Local energies of the spin-(½, 3/2) XXZ bond-alternating chain with a staggered field along z

Each cell n ∈ ℤ has spins aₙ and bₙ of lengths ½ and 3/2 (ħ = 1), and

H = Σₙ [aˣₙbˣₙ + aʸₙbʸₙ + 2 (aᶻₙbᶻₙ + bˣₙaˣₙ₊₁ + bʸₙaʸₙ₊₁) + 4 bᶻₙaᶻₙ₊₁ + 0.25 aᶻₙ − 0.25 bᶻₙ].

Bound the ground-state energy per cell, e, by Barta's inequality with Jastrow functions.

Bounds are rounded outwards (lower ones down, upper ones and ⟨H⟩ up), but a fraction's decimal after ≈ is rounded to the nearest. Gaps come from the printed bounds.

Turning every aₙ by π about z leaves no positive off-diagonal element. The ground state is then nonnegative, so for any ψ > 0, e is an average of the local energy Hψ/ψ per cell over configurations, and at least its minimum. For spins of length s and z component m, put ψ = φ Π √binomial(2s, s + m). A step from m to m ± 1 then contributes s ∓ m in place of a square root. A pattern lists the sites in the order a₁, b₁, a₂, … and repeats. Single and double arrows are m = ±½ and ±3/2.

For φ = 1 the local energy is 4.25 on ↑⇑, 0 on ↑↑, −4.25 on ↑↓, −8.5 on ↑⇓, −9.5 on ↓⇑ and −7.125 on ↓⇑↓↑, and a search of all patterns finds nothing lower than −9.5.

For φ = Πₙ u^((bᶻₙ)²), lowering aᶻₙ and raising bᶻₙ multiplies φ by u^(2bᶻₙ + 1); lowering bᶻₙ and raising aᶻₙ₊₁, by u^(−2bᶻₙ + 1) (with the values before the move).

pattern | local energy | at u = 2
↑⇑ | 4.25 | 4.2500
↑↑ | 1.5 − 1.5u² | −4.5000
↑↓ | −4.25 | −4.2500
↑⇓ | −4 − 4.5u⁻² | −5.1250
↓⇑ | −5 − 4.5u⁻² | −6.1250
↓⇑↓↑ | −4.875 − 2.25u⁻² | −5.4375
↓⇑↓↓ | −1.75 − 2.25u⁻² − 0.75u² | −5.3125

Each piece of the local energy depends on at most two consecutive spins, so a configuration is a path through overlapping words, and the lowest is a cycle. The table shows a few, including the lowest from a search of them all, the pattern ↓⇑, so e ≥ −6.125.

For φ = Πₙ u^(bᶻₙ) v^(2 aᶻₙbᶻₙ) w^(2 bᶻₙaᶻₙ₊₁), lowering aᶻₙ and raising bᶻₙ multiplies φ by u v^(−2bᶻₙ − 1) w^(−2bᶻₙ₋₁ + 2aᶻₙ₊₁); lowering bᶻₙ and raising aᶻₙ₊₁, by u⁻¹ v^(−2aᶻₙ + 2bᶻₙ₊₁) w^(2bᶻₙ − 1).

pattern | local energy | at u = 7/4, v = 5/6, w = 2/3
↑⇑ | 4.25 | 4.2500
↑↑ | 1.5 − 0.5uv⁻² − uw⁻² | −3.6975
↑↓ | −1.25 − uw² − 2uv² | −4.4583
↑⇓ | −4 − 1.5uv²w⁴ − 3uv⁴w² | −5.4853
↓⇑ | −5 − 1.5u⁻¹v²w⁴ − 3u⁻¹v⁴w² | −5.4850
↑⇑↓↑ | −0.75 − 2u⁻¹w² − 0.5uv⁻⁴w⁻² | −5.3403
↑⇑↓↓ | −1.125 − 1.75u⁻¹v⁻²w² − uv⁻⁴ | −5.3938
↑↑↓↑ | −0.125 − 1.5u⁻¹ − 0.75uv⁻²w⁻² | −5.2346
↑⇓↓⇑ | 1.5 − 0.75(u⁻¹v²w⁻⁴ + uv²w⁻⁴) | −4.6210
↑⇑↓⇑↑↓↓↑ | 0.0625 − 0.5u⁻¹w⁻² − 1.125u⁻¹v²w² − 0.25(uv⁻⁴w⁻² + uw⁻⁴) | −5.0348

With words of four spins, the search finds no cycle below the pattern ↑⇓, so e ≥ −7109/1296 ≈ −5.4853.

A matrix-product state of bond dimension 16 gives e ≤ −5.41307. Each row below optimizes one factor for every product of z components of its type, but for the conserved total, whose factor affects only ⟨H⟩ and is tuned for that. Distances count places in the order above. The factors printed above were simplified, so a row of the same type can do better. A gap is the distance to −5.41307 as a fraction of |e| ≈ 5.41307.

products | factors | e ≥ | gap | some lowest patterns | ⟨H⟩ in ψ | time without ⟨H⟩
one site, degree ≤ 2 | 2 | −5.911 | 9.2% | ↑↑, ↓⇑ | −1.647 | 0.01 s
pairs, distance ≤ 1 | 4 | −5.460 | 0.87% | ↓⇑, ↑⇑↓↑, ↑↑↓↑ | −4.777 | 0.03 s
pairs, distance ≤ 2 | 6 | −5.444 | 0.57% | ↓⇑, ↑⇑↓↑, ↑↑↓⇑↓↑ | −4.543 | 0.06 s
pairs, distance ≤ 3 | 8 | −5.441 | 0.52% | ↓⇑, ↑⇑↓⇑↓↑, ↑↑↓⇑↓↑ | −4.812 | 0.2 s
pairs, distance ≤ 4 | 10 | −5.436 | 0.42% | ↓⇑, ↑↑↓⇑↓⇑↓↑, ↑↓↓↓↓⇓↓↑↑⇓ | not computed | 1 s
degree ≤ 4, distance ≤ 1 | 9 | −5.429 | 0.29% | ↑↓, ↑⇓, ↓⇑ | −4.900 | 0.1 s
degree ≤ 4, distance ≤ 2 | 21 | −5.4200 | 0.13% | ↓⇑, ↑⇑↓↑, ↑↑↓⇑ | −5.233 | 4 s

So local energies and that state give −5.4200 ≤ e ≤ −5.41307. The lower bound comes from the optimized factors of the row “degree ≤ 4, distance ≤ 2”, by a separate certificate that is not printed. For comparison, locally translation-invariant density matrices on six spins give e ≥ −5.41330 (0.6 s), a gap of 0.00023, which is 30 times narrower than the 0.00693 of local energies. Altogether, with those density matrices, −5.41330 ≤ e ≤ −5.41307.